Cutting hexacene into fragments: lower bounds in the Hubbard model

The molecule is C₂₆H₁₆, with the SMILES c1ccc2cc3cc4cc5cc6ccccc6cc5cc4cc3cc2c1. Its 26 carbons, numbered in that order, have one π orbital each, and the 31 bonds are 1–2–…–26, 1–26, 4–25, 6–23, 8–21, 10–19 and 12–17. The Hamiltonian is H = −t Σ hᵢⱼ + U Σ nᵢ↑nᵢ↓, where hᵢⱼ = Σσ (c†ᵢσ cⱼσ + h.c.) hops along a bond. Here t = 1 and U = 12, so energies are in units of t.

We bound E₀, the lowest energy of this finite lattice model with 26 π electrons, using interacting pieces of at most six atoms.

Bounds are rounded outwards (lower ones down, upper ones up, after a tiny safety margin that can shift even round values). Gaps and percentages come from the printed numbers.

From above, the best determinant found, which breaks spin symmetry with |n↑ − n↓| up to 0.97, gives −5.114 and a matrix-product state of bond dimension 300 gives E₀ ≤ −6.613, with a hopping energy of −12.9. For a lower bound, put xᵢ = nᵢ − 1 and qᵢ = xᵢ²/2. Since Σxᵢ = 0, the on-site terms equal 12Σqᵢ. If H is cut into pieces, E₀ is at least the sum of their lowest eigenvalues, each taken over all electron numbers N and spins S (Anderson's bound).

Start with the hexagons. Each term is shared equally among those of the six pieces that contain it. Like pieces share a row.

piece | how many | N, S | energy ≥
−(h₁₂ + h₁,₂₆ + h₂₃ + h₃₄ + h₂₅,₂₆) − (1/2)h₄,₂₅ + 12(q₁ + q₂ + q₃ + q₂₆) + 6(q₄ + q₂₅) | 2 | 6, 0 | −1.472
−(h₄₅ + h₅₆ + h₂₃,₂₄ + h₂₄,₂₅) − (1/2)(h₄,₂₅ + h₆,₂₃) + 6(q₄ + q₆ + q₂₃ + q₂₅) + 12(q₅ + q₂₄) | 4 | 6, 0 | −1.486

So E₀ ≥ −2×1.472 − 4×1.486 = −8.888. The pieces' ground states disagree: ⟨h₄,₂₅⟩ is 0.29 in {1, 2, 3, 4, 25, 26} but 0.41 in {4, 5, 6, 23, 24, 25} (the symmetry-averaged trial state has 0.37). Moving a little of a term to the piece where it contributes the higher energy raises the sum.

The next table tunes the shares, then adds a free-electron piece that spans the whole graph (its minimum is −Σ|one-electron levels|), and then lets overlapping pieces trade terms Sᵢ·Sⱼ, xᵢxⱼ and longer hops that cancel in the sum.

pieces | how many | atoms in each | equal | tuned | free piece | trades | gap/hopping energy | seconds
bonds | 31 | 2 | −21.81 | −21.64 | −21.32 | −21.32 | 114% | 1.3
stars (an atom and its neighbours) | 26 | 3–4 | −11.64 | −8.36 | −8.36 | −8.26 | 13% | 3.6
connected triples | 46 | 3 | −13.09 | −10.31 | −10.31 | −10.29 | 29% | 4.3
hexagons | 6 | 6 | −8.89 | −8.88 | −8.88 | −8.87 | 17% | 5.6
connected sets of four | 76 | 4 | −12.30 | −8.12 | −8.12 | −7.74 | 8.7% | 43
bonds with all their neighbours | 31 | 4–6 | −10.77 | −7.54 | −7.54 | −7.33 | 5.6% | 36

For the bonds with all their neighbours, the three steps remove 78%, 0% and 5% of the equal shares' gap. The stars end above the hexagons, although the latter have up to six atoms.

Here is a whole certificate on the bonds with all their neighbours, with the shares from the column “tuned” rounded. Copies are images under the symmetries of H. A piece's slack is its mean in the symmetry-averaged trial state less its bound.

piece | copies | N, S | energy ≥ | slack
−0.21h₁₂ − 0.38h₂₃ − 0.15h₃₄ + 0.23q₁ + 4.76q₂ + 3.91q₃ − 0.04q₄ | 4 | 3, 1/2 or 5, 1/2 | −0.189 | 0.018
−0.58h₁₂ − 0.3(h₁,₂₆ + h₂₃) + 6.72(q₁ + q₂) + 0.19(q₃ + q₂₆) | 2 | 4, 0 | −0.305 | 0.025
−0.32h₁,₂₆ − 0.28h₄,₂₅ − 0.34h₂₄,₂₅ − 0.62h₂₅,₂₆ + 0.29q₁ − 0.04q₄ + 0.85q₂₄ + 6.87q₂₅ + 7.48q₂₆ | 4 | 4, 0 or 6, 0 | −0.377 | 0.047
−0.23h₃₄ − 0.43h₄₅ − 0.22h₄,₂₅ − 0.18h₅₆ + 0.42q₃ + 5.04q₄ + 4.71q₅ − 0.05q₆ + 0.2q₂₅ | 4 | 5, 1/2 | −0.252 | 0.035
0.04(q₄ + q₂₅) | 2 | 2, 0 or 2, 1 | −0.001 | 0.003
−0.23h₄₅ − 0.54h₅₆ − 0.31h₆₇ − 0.26h₆,₂₃ − 0.07q₄ + 5.85q₅ + 6.16q₆ + 0.66q₇ + 0.21q₂₃ | 4 | 4, 1 or 6, 1 | −0.327 | 0.045
−0.28h₅₆ − 0.48h₆₇ − 0.24h₆,₂₃ − 0.2h₇₈ + 0.59q₅ + 5.54q₆ + 5.25q₇ − 0.06q₈ + 0.18q₂₃ | 4 | 4, 1 or 6, 1 | −0.292 | 0.041
0.02(q₆ + q₂₃) | 2 | 2, 0 or 2, 1 | −0.001 | 0.002
−0.21h₆₇ − 0.51h₇₈ − 0.29h₈₉ − 0.25h₈,₂₁ − 0.06q₆ + 5.47q₇ + 5.85q₈ + 0.62q₉ + 0.19q₂₁ | 4 | 5, 1/2 | −0.306 | 0.042
0.04(q₈ + q₂₁) | 1 | 2, 0 or 2, 1 | −0.001 | 0.003

So E₀ ≥ −4×0.189 − 2×0.305 − 4×0.377 − 4×0.252 − 2×0.001 − 4×0.327 − 4×0.292 − 2×0.001 − 4×0.306 − 0.001 = −7.587. The slacks of all copies add up to 0.975, which is this certificate's gap up to rounding, and 19% of that lies in the piece on {1, 4, 24, 25, 26} and its images. The best entry in the table of all the cuts gives −7.33 ≤ E₀ ≤ −6.613.